Raising a lower bound for paired electrons, a few operators at a time: 6 electrons in 5 orbitals of hydrazoic acid with its N1–H bond stretched to 1.35 Å

Hydrazoic acid (HN₃, SMILES N=[N+]=[N-], with its heavy atoms numbered from the left), with its N1–H bond stretched from 1.00 to 1.35 Å. It lies in the xy plane. Bond lengths in Å: N1–N2 1.19; N2–N3 1.12. We keep 6 electrons in 5 localized RHF/cc-pVDZ orbitals, and freeze the other 16. Filled in the mean field: 1 = π(N2–N3), 2 = σ(N1–H), 3 = πz(N1–N2). Empty: 4 = π*(N2–N3), 5 = σ*(N1–H).

We keep only the states in which every orbital is empty or holds a pair (seniority zero), so that each orbital is a pseudospin. Let b_p remove the pair from orbital p, and n_p = b_p†b_p. Operators on different orbitals commute, b_p b_p = 0 and b_p b_p† = 1 − n_p. Then H = Σ ε_p n_p + Σ_(p<q) [V_pq n_p n_q + K_pq (b_p†b_q + b_q†b_p)], where ε is the energy of a pair, V the repulsion of two pairs and K the exchange integral. It is defined by these rounded values, in millihartree, and any others are zero.
ε1 = −4364, ε2 = −4727, ε3 = −4751, ε4 = −3397, ε5 = −3451
V12 = 1073, V13 = 1413, V14 = 1893, V15 = 962, V23 = 1780, V24 = 1111, V25 = 1955, V34 = 1462, V35 = 1666, V45 = 1027
K12 = 12, K13 = 5, K14 = 154, K15 = 9, K23 = 25, K24 = 31, K25 = 165, K34 = 7, K35 = 16, K45 = 15

E₀ is the lowest energy of this H for 3 pairs. Leaving out states can only raise the energy, so a lower bound for this H is not one for the whole active space. ⟨H⟩ is linear in the moments, the expectation values of normal-ordered products. As H is real, we can take the state to be real, so that a product and its adjoint have the same moment. Minimizing ⟨H⟩ over all values of the moments that meet a chosen set of necessary conditions is a semidefinite program, and gives a lower bound (the moment or sum-of-squares hierarchy, or bootstrap).

The conditions that we impose are:
- Products of occupations have the moments of some probability distribution over determinants with 3 pairs. Any other moment has the box bounds ±0.5.
- The square O†O has ⟨O†O⟩ ≥ 0 for every real combination O of the operators in a chosen basis, so that their moment matrix ⟨A†B⟩ is positive semidefinite. The basis can hold products of b, b† and n on up to two orbitals. The matrix has a block for each change in the number of pairs: b (with nb), b† (with nb†), b†b (with 1, n and nn), bb and b†b†. A moment enters the program when it first appears in H or in a condition, so a larger basis can bring new unknowns. So we test a candidate on the known part of its matrix, leaving out the operators whose products with it are new moments.

This H is small enough to diagonalize, so we do that first. To make a trial state, we take the main kets of the exact lowest state, and optimize and round their amplitudes. This trial state, which we don't normalize, gives an upper bound. Its kets list the orbitals that hold a pair.
ψ = 200|1 2 3⟩ − 31|1 3 5⟩ − 29|2 3 4⟩ + 4|3 4 5⟩ − 3|1 3 4⟩ − 2|1 2 5⟩
Its energy is U ≈ −9623.811, and its correlation energy, counted from its first ket, is 48. The orbitals hold 1.96, 1.95, 2.00, 0.04 and 0.05 electrons. By the gap we mean U minus the lower bound, and by a gain or loss a rise or fall of the lower bound. We also use E₀ to judge our progress and decide when to stop.

We start with these operators in the basis:
Block b: b1, b2, b3, b4, b5
The bound is then −9658.2.

At each step we look for single operators or small groups that would rule out the current minimizer, and shortlist them, mainly by cheap estimates that use ψ. We try each candidate by solving again, and keep the one that raises the bound most per operator. Those that we show or work through are picked afterwards: the winner, and a sample that favours large gains and violations. Choices are made before rounding, and ties or very near ties are broken arbitrarily. Gains, losses and computed bounds follow from the rounded gaps, so a very small gain or loss shows as zero. Moments, matrix entries, weights and other diagnostics are each rounded from unrounded values, so they can disagree in the last digits, or show as zero when small. Numbers are computed in floating point unless they are called proved. Proved bounds are rounded outwards, and the windows between them come from the printed numbers, as do percentages. By the minimizer we mean the optimal moments, taken near their analytic centre if they aren't unique.

The dual solution is a certificate: it writes ⟨H⟩ as the bound plus nonnegative terms, such as weighted squares. A term's slack is its value in ψ, so the slacks add up to the gap and show where the bound, or ψ, falls short. In a tight certificate, an operator's square can therefore have a large weight only if the operator nearly annihilates ψ. A certificate's split into squares isn't unique, so squares that we quote in different places can come from different splits. In tables, O combines the new operators, and perhaps some already in the basis, so that its square has a negative average at the minimizer.

Step 1. The gap is 34.4. We try 23 candidates, and show 9.
The off-diagonal moments that lower the minimizer's energy most, relative to ψ, are ⟨b2†b3⟩ = −0.5 (0.00 in ψ; coefficient 50 in ⟨H⟩, counting every term with this moment), ⟨b1†b2⟩ = −0.5 (0.00 in ψ; coefficient 24 in ⟨H⟩) and ⟨b1†b3⟩ = −0.48 (0.00 in ψ; coefficient 10 in ⟨H⟩).
add | O | ⟨O†O⟩ | in ψ | gain
1, n2, b3†b2 | b3†b2 − 0.6 n2 + 0.8 | −0.74 | 0.057 | 21.9
n1b3 | b3 − 0.9 n1b3 + 0.4 b1 | −0.20 | 0.19 | 3.0
n2b3 | b3 − 0.9 n2b3 + 0.4 b2 | −0.23 | 0.19 | 17.1
n3b1 | b1 − 0.9 n3b1 + 0.4 b3 | −0.20 | 0.17 | 2.8
n3b2 | b2 − 0.9 n3b2 + 0.5 b3 | −0.22 | 0.26 | 15.7
b1†, b2†, b3† | b1† + b2† + b3† | −2.9 | 0.05 | 32.2
b2†, b3†, n3b2† | b3† + 0.7 b2† + 0.7 n3b2† | −1.4 | 0.05 | 21.9
b2†, n2b3† | b2† + n2b3† | −1.0 | 0.03 | 21.9
n2b3†, n3b2† | n2b3† + n3b2† | −1.0 | 0.03 | 21.9
We keep n2b3. To see why n2b3 and b3 go together, note that n2b3|1 2 3⟩ = b3|1 2 3⟩. So this ket of ψ is annihilated by n2b3 − b3. Its square averages to 0.024 in ψ, against 1.0 for n2b3 alone. The new certificate has n2b3 in the square of b3 − 0.98 n2b3 + 0.18 b2 + 0.03 b1, with weight 123.

Step 2. The gap is 17.29. We try 23 candidates, and show 9.
(a) The minimizer has ⟨b1†b2⟩ = −0.5 (0.00 in ψ; coefficient 24 in ⟨H⟩), ⟨n2b1†b3⟩ = −0.5 (0.00 in ψ; coefficient 0 in ⟨H⟩), ⟨n1⟩ = 0.98, ⟨n2⟩ = 0.97, ⟨n2n3⟩ = 0.97 and ⟨b2†b3⟩ = −0.16. For O = b1† + 0.8 b2† + 0.8 n2b3†,
⟨O†O⟩ = [1 − ⟨n1⟩] + 0.64[1 − ⟨n2⟩] + 0.64[⟨n2⟩ − ⟨n2n3⟩] + 1.6⟨b1†b2⟩ + 1.6⟨n2b1†b3⟩ + 1.28⟨b2†b3⟩ = 0.02 + 0.02 + 0.00 − 0.80 − 0.80 − 0.20 = −1.76, against 0.04 in ψ.
Adding b1†, b2† and n2b3† would constrain ⟨b1†b2⟩ and ⟨n2b1†b3⟩, whose box-bound terms have slack 5.7 + 3.8 = 9.5. They gain 14.55.
(b) The minimizer has ⟨n1n2⟩ = 0.96. For O = n2b1† + 0.8 b2† + 0.8 n2b3†,
⟨O†O⟩ = [⟨n2⟩ − ⟨n1n2⟩] + 0.64[1 − ⟨n2⟩] + 0.64[⟨n2⟩ − ⟨n2n3⟩] + 1.6⟨b1†b2⟩ + 1.6⟨n2b1†b3⟩ + 1.28⟨b2†b3⟩ = 0.01 + 0.02 + 0.00 − 0.80 − 0.80 − 0.20 = −1.77, against 0.04 in ψ.
Adding b2†, n2b1† and n2b3† would constrain ⟨b1†b2⟩ and ⟨n2b1†b3⟩, whose box-bound terms have slack 5.7 + 3.8 = 9.5. They gain 14.55.
Gains from other candidates: b1†b2 and b3†b2 → 3.85; n1b2 → 4.35; n2b1 → 3.89; n3b2 → 4.83; b1† and b2† → 5.49; b2†, b3† and n2b1† → 14.55; n2b1† and n2b3† → 3.85.
We keep b1†, b2† and n2b3†. The new certificate has b2† in the square of b2† + 0.66 n2b3† + 0.19 b1†, with weight 33, and its cross terms with b2† supply 43 of the coefficient 50 of ⟨b2†b3⟩ in ⟨H⟩.

Step 3. The gap is 2.741. We try 22 candidates, and show 12.
(a) The minimizer has ⟨b1†b3⟩ = −0.09 (0.00 in ψ; coefficient 10 in ⟨H⟩), ⟨n2⟩ = 0.988, ⟨n3⟩ = 0.99, ⟨n1n3⟩ = 0.96 and ⟨n2b1†b3⟩ = 0.02. For O = b1†b3 − 0.8 n2 + 0.8,
⟨O†O⟩ = [⟨n3⟩ − ⟨n1n3⟩] + 0.64⟨n2⟩ + 0.64 − 1.6⟨n2b1†b3⟩ + 1.6⟨b1†b3⟩ − 1.28⟨n2⟩ = 0.030 + 0.632 + 0.640 − 0.032 − 0.144 − 1.265 = −0.139, against 0.036 in ψ.
Adding the constant, b1†b3 and n2 gains 0.492.
(b) The minimizer has ⟨b2†b5⟩ = −0.161 (−0.151 in ψ; coefficient 330 in ⟨H⟩) and ⟨n5⟩ = 0.03. For O = b2† + 0.2 b5†,
⟨O†O⟩ = [1 − ⟨n2⟩] + 0.04[1 − ⟨n5⟩] + 0.4⟨b2†b5⟩ = 0.0120 + 0.0388 − 0.0644 = −0.0136, against 0.0022 in ψ.
Adding b5† gains 1.047.
Gains from other candidates: b2†b3 and b2†b4 → 0.482; n2b1 → 0.527; n2b4 → 0.492; n3b4 → 0.343; b3† → 0.541; b3†, n1b3† and n3b1† → 0.541; n1b3† → 0.541; n2b5† → 0.748; b1†b2† and b2†b3† → 0.541; b2†b3† and b2†b4† → 0.539.
We keep b5†. Note that b2†|1 3 5⟩ = b5†|1 2 3⟩. These kets have amplitudes −31 and 200 in ψ, so they cancel in b2† + 0.15 b5†. Its square averages to 0.00025 in ψ, against 0.024 for b2† alone. The new certificate has b5† in the square of b2† + 0.25 n2b3† + 0.16 b5† + 0.06 b1†, with weight 114.

Step 4. The gap is 1.694. We try 22 candidates, and show 11.
Slack in each block or other part of the certificate, leaving out any that rounds to zero: determinants 0.15, b 1.48, b† 0.06.
Terms with most slack, taking at most one from each block: the square of b5 + 0.81 b3 − 0.8 n2b3 + 0.15 b2 + … with weight 38 has 1.23.
(a) The minimizer has ⟨b1†b3⟩ = −0.15 (0.00 in ψ; coefficient 10 in ⟨H⟩), ⟨n1⟩ = 0.98 and ⟨n1n3⟩ = 0.98. For O = n1b3† + 0.9 b1†,
⟨O†O⟩ = [⟨n1⟩ − ⟨n1n3⟩] + 0.81[1 − ⟨n1⟩] + 1.8⟨b1†b3⟩ = 0.00 + 0.02 − 0.27 = −0.25, against 0.017 in ψ.
Adding n1b3† would bring in the new moments ⟨n1b2†b3⟩ and ⟨n1b3†b5⟩. It gains 1.174.
(b) The minimizer has ⟨n3⟩ = 1.00. For O = b3† + 0.9 b1†,
⟨O†O⟩ = [1 − ⟨n3⟩] + 0.81[1 − ⟨n1⟩] + 1.8⟨b1†b3⟩ = 0.00 + 0.02 − 0.27 = −0.25, against 0.017 in ψ.
Adding b3† gains 1.194.
(c) The minimizer has ⟨n2n3⟩ = 0.98 and ⟨n2b1†b3⟩ = 0.00. For O = b1 + 0.9 b3 − 0.9 n2b3 − 0.9 n3b1,
⟨O†O⟩ = ⟨n1⟩ + 0.81⟨n3⟩ + 0.81⟨n2n3⟩ + 0.81⟨n1n3⟩ + 1.8⟨b1†b3⟩ − 1.8⟨n2b1†b3⟩ − 1.8⟨n1n3⟩ − 1.62⟨n2n3⟩ = 3.38 (diagonal) − 3.62 (cross terms) = −0.24, against 0.029 in ψ.
Adding n3b1 would bring in the new moments ⟨n3b1†b2⟩, ⟨n3b1†b4⟩ and ⟨n3b1†b5⟩. It gains 1.162.
Gains from other candidates: the constant, n1 and b3†b1 → 1.165; b2†b1 and b2†b3 → 0.999; b2†b3 and b2†b4 → 0.518; n2b1 → 0.999; n2b4 → 0.539; b3†, n1b3† and n3b1† → 1.194; b1†b2† and b2†b3† → 1.178; b2†b3† and b2†b4† → 1.017.
We keep b3†.

Step 5. The gap is 0.500. We try 22 candidates, and show 9.
Terms with most slack: the square of b4 + 0.14 b1 − 0.04 b5 + … with weight 1072 has 0.23; 640⟨n1n3n4⟩ has 0.14; the square of b2† + 0.75 b3† − 0.44 n2b3† + 0.16 b5† + … with weight 135 has 0.07.
(a) The minimizer has ⟨b2†b4⟩ = −0.026 (−0.014 in ψ; coefficient 62 in ⟨H⟩), ⟨n2n4⟩ = 0.02076 (0.0201 in ψ), ⟨n2⟩ = 0.98 and ⟨n4⟩ = 0.02078. For O = b4 − n2b4 + 0.03 b2,
⟨O†O⟩ = ⟨n4⟩ + ⟨n2n4⟩ + 0.0009⟨n2⟩ − 2⟨n2n4⟩ + 0.06⟨b2†b4⟩ = 0.02078 + 0.02076 + 0.00088 − 0.04152 − 0.00156 = −0.00066, against 0.00062 in ψ.
Adding n2b4 would bring in the new moments ⟨n2b1†b4⟩ and ⟨n2b4†b5⟩. It gains 0.018.
(b) The minimizer has ⟨b1†b2⟩ = −0.0004 (0.0021 in ψ; coefficient 24 in ⟨H⟩) and ⟨b2†b4⟩ = −0.026 (−0.014 in ψ; coefficient 62 in ⟨H⟩). For A = b2†, B = b1†, C = b5† and D = b4†,
⟨A†A⟩ = 1 − ⟨n2⟩ = 0.0228
⟨A†B⟩ = ⟨b1†b2⟩ = −0.0004, ⟨B†B⟩ = 1 − ⟨n1⟩ = 0.0207
⟨A†C⟩ = ⟨b2†b5⟩ = −0.149, ⟨B†C⟩ = ⟨b1†b5⟩ = −0.006, ⟨C†C⟩ = 1 − ⟨n5⟩ = 0.98
⟨A†D⟩ = ⟨b2†b4⟩ = −0.026, ⟨B†D⟩ = ⟨b1†b4⟩ = −0.140, ⟨C†D⟩ = ⟨b4†b5⟩ = 0.005, ⟨D†D⟩ = 1 − ⟨n4⟩ = 0.98
So O = A + 0.9B + 0.2C + 0.15D has ⟨O†O⟩ = −0.0070, against 0.0021 in ψ.
Adding b4† gains 0.204.
Gains from other candidates: the constant and b2†b4 → 0.017; n2 and b2†b4 → 0.017; b4†b2, n4 and n2n4 → 0.018; n2b1† → 0.001; n2b4† and n4b2† → 0.018; n2b5†, n3b5† and n5b3† → 0.002; b2†b3† and b2†b5† → 0.002.
We keep b4†.

Step 6. The gap is 0.296. We try 20 candidates, and show 8.
Slack by part: determinants 0.113, b 0.157, b† 0.026.
(a) The minimizer has ⟨n5⟩ = 0.0231 (0.0235 in ψ) and ⟨n2b3†b5⟩ = −0.016 (−0.010 in ψ; coefficient 0 in ⟨H⟩). For A = b3†b5 and B = n2n3,
⟨A†A⟩ = ⟨n5⟩ − ⟨n3n5⟩ = 0
⟨A†B⟩ = ⟨n2b3†b5⟩ = −0.0156, ⟨B†B⟩ = ⟨n2n3⟩ = 0.98
So O = A + 0.02B has ⟨O†O⟩ = −0.00023, against 0.00010 in ψ.
Adding b3†b5 and n2n3 gains 0.090.
(b) The minimizer has ⟨n2b3†b5⟩ = −0.0156 (−0.010 in ψ; coefficient 0 in ⟨H⟩), ⟨n2n3⟩ = 0.98 and ⟨n2n5⟩ = 0. For O = n2b5 + 0.02 n2b3,
⟨O†O⟩ = ⟨n2n5⟩ + 0.0004⟨n2n3⟩ + 0.04⟨n2b3†b5⟩ = 0.00000 + 0.00039 − 0.00062 = −0.00023, against 0.00010 in ψ.
Adding n2b5 would bring in the new moments ⟨n2b1†b5⟩ and ⟨n2b4†b5⟩. It gains 0.093.
(c) The minimizer has ⟨n5⟩ = 0.0231 (0.0235 in ψ) and ⟨b3†b5⟩ = −0.016 (−0.010 in ψ; coefficient 32 in ⟨H⟩). For A = n5b3†, B = n2b3† and C = b5†,
⟨A†A⟩ = ⟨n5⟩ − ⟨n3n5⟩ = 0
⟨A†B⟩ = ⟨n2n5⟩ − ⟨n2n3n5⟩ = 0, ⟨B†B⟩ = ⟨n2⟩ − ⟨n2n3⟩ = 0.0003
⟨A†C⟩ = ⟨b3†b5⟩ = −0.016, ⟨B†C⟩ = ⟨n2b3†b5⟩ = −0.016, ⟨C†C⟩ = 1 − ⟨n5⟩ = 0.98
So O = A + 0.6B + 0.03C has ⟨O†O⟩ = −0.00055, against 0.00021 in ψ.
Adding n5b3† would bring in the new moments ⟨n5b1†b3⟩, ⟨n5b2†b3⟩ and ⟨n5b3†b4⟩. It gains 0.093.
Gains from other candidates: n2 and b2†b4 → 0.009; b5†b3 and n2n5 → 0.093; n3b5 → 0.090; n4b2† → 0.009; b2b3 and b2b5 → 0.093.
We keep n2b5.

Step 7. The gap is 0.203. We try 22 candidates, and show 8.
(a) The minimizer has ⟨b1†b5⟩ = −0.016 (0.000 in ψ; coefficient 18 in ⟨H⟩). For A = b1†, B = b5†, C = n2b5† and D = b4†,
⟨A†A⟩ = 1 − ⟨n1⟩ = 0.020
⟨A†B⟩ = ⟨b1†b5⟩ = −0.016, ⟨B†B⟩ = 1 − ⟨n5⟩ = 0.977
⟨A†C⟩ = ⟨n2b1†b5⟩ = 0, ⟨B†C⟩ = ⟨n2⟩ − ⟨n2n5⟩ = 0.977, ⟨C†C⟩ = ⟨n2⟩ − ⟨n2n5⟩ = 0.977
⟨A†D⟩ = ⟨b1†b4⟩ = −0.140, ⟨B†D⟩ = ⟨b4†b5⟩ = 0.00, ⟨C†D⟩ = ⟨n2b4†b5⟩ = 0.00, ⟨D†D⟩ = 1 − ⟨n4⟩ = 0.98
So O = A + 0.7B − 0.7C + 0.1D has ⟨O†O⟩ = −0.021, against 0.0020 in ψ.
Adding n2b5† gains 0.089.
(b) The minimizer has ⟨b1†b5⟩ = −0.016 (0.000 in ψ; coefficient 18 in ⟨H⟩), ⟨n1⟩ = 0.980, ⟨n2⟩ = 0.977, ⟨n5⟩ = 0.023, ⟨n1n2⟩ = 0.957, ⟨n2n5⟩ = 0.000 and ⟨n2b1†b5⟩ = 0. For O = b1†b2† + b2†b5†,
⟨O†O⟩ = [1 − ⟨n1⟩ − ⟨n2⟩ + ⟨n1n2⟩] + [1 − ⟨n2⟩ − ⟨n5⟩ + ⟨n2n5⟩] + 2[⟨b1†b5⟩ − ⟨n2b1†b5⟩] = 0.000 + 0.000 − 0.032 = −0.032, against less than 0.0001 in ψ.
Adding b1†b2† and b2†b5† gains 0.074.
(c) The minimizer has ⟨b4†b5⟩ = 0.0046 (0.0022 in ψ; coefficient 30 in ⟨H⟩) and ⟨n4⟩ = 0.0202 (0.0207 in ψ). For A = b2†b4 and B = b2†b5,
⟨A†A⟩ = ⟨n4⟩ − ⟨n2n4⟩ = 0
⟨A†B⟩ = ⟨b4†b5⟩ − ⟨n2b4†b5⟩ = 0.0046, ⟨B†B⟩ = ⟨n5⟩ − ⟨n2n5⟩ = 0.023
So O = A − 0.2B has ⟨O†O⟩ = −0.00092, against 0.00064 in ψ.
Adding b2†b4 and b2†b5 gains 0.023.
Gains from other candidates: the constant, b1†b5 and n1n2 → 0.058; n2, b2†b4 and b2†b5 → 0.067; n4, b4†b5 and n2n4 → 0.024; n2b4 → 0.067; n2b1† → 0.075.
We keep n2b5†. Note that n2b5†|1 2 3⟩ = b5†|1 2 3⟩. So this ket of ψ is annihilated by n2b5† − b5†. Its square averages to less than 0.001 in ψ, against 1.0 for n2b5† alone. The new certificate has n2b5† in the square of b2† + 0.33 n2b5† − 0.17 b5† + 0.09 n2b3† + …, with weight 1030.

With 9 operators added, the bound is −9623.925 and the gap is 0.114. We stop here, because little is left to gain in this way.

Gains from completing one block: b†b → 0.045; b → 0.045; b† → 0.045; bb → 0.001; b†b† → 0.024.
Putting every allowed operator into the basis would leave a gap of 0.069.

For a proof in whole numbers, we take the conditions that we chose, and leave out operators or split blocks wherever that loses little. We then search for whole numbers near their sum-of-squares certificate for 10⟨H⟩, by lattice reduction and simulated annealing. Each Gram matrix Z below is given by its lower triangle. It is positive semidefinite, since in Gaussian elimination every pivot is positive, and so Σ Z_AB ⟨A†B⟩ ≥ 0.

n2b5: 7161
b4: −70 5770
b5: −1314 188 1173
b1: 24 824 23 118
b2: −199 130 185 18 31
n2b3: 72 −33 5 −4 0 4
b3: 0 58 −8 8 0 −3 3
Pivots: 7161, 5769, 927, 0.16, 0.06, 0.79, 0.003

b2†: 9588
n2b3†: 3 6027
b1†: 102 4 4993
b3†: 247 −3063 42 3140
n2b5†: 4097 604 −24 −121 3134
b5†: −2632 −560 67 168 −2502 2095
b4†: 180 33 716 12 70 −38 106
Pivots: 9588, 6027, 4992, 1577, 1318, 0.07, 0.08

Subtract the averages of all these from 10⟨H⟩. For example, these coefficients of 10⟨H⟩ split as follows:
⟨b1†b4⟩: 3080 = 1648 (b) + 1432 (b†)
⟨b2†b3⟩: 500 = 500 (b†)
⟨b2†b4⟩: 620 = 260 (b) + 360 (b†)
⟨b2†b5⟩: 3300 = 370 (b) + 2930 (b†)
⟨b3†b5⟩: 320 = −16 (b) + 336 (b†)
⟨b4†b5⟩: 300 = 376 (b) − 76 (b†)
The part of the remainder that has only occupations is −19922 − 38765⟨n1⟩ − 35744⟨n2⟩ − 44373⟨n3⟩ − 39634⟨n4⟩ − 33588⟨n5⟩ + 10730⟨n1n2⟩ + 14130⟨n1n3⟩ + 18930⟨n1n4⟩ + 9620⟨n1n5⟩ + 17703⟨n2n3⟩ + 11110⟨n2n4⟩ + 13147⟨n2n5⟩ + 14620⟨n3n4⟩ + 16660⟨n3n5⟩ + 10270⟨n4n5⟩.
Its lowest values on determinants are −96241 on n1n2n3, −96240 on n2n3n4, −96238 on n1n3n5, −95967 on n3n4n5, −95014 on n1n3n4 and −94522 on n1n2n5.
Every other moment cancels.
So E₀ ≥ −96241/10. The computed bound was −9623.925, so this shorter proof gives up 0.175.

With the trial state, we have proved −9624.100 ≤ E₀ ≤ −9623.811, a window of 0.289, or 0.60% of ψ's correlation energy. Our earlier diagonalization gave E₀ ≈ −9623.880, so the lower bound is off by 0.220 and the upper by 0.069.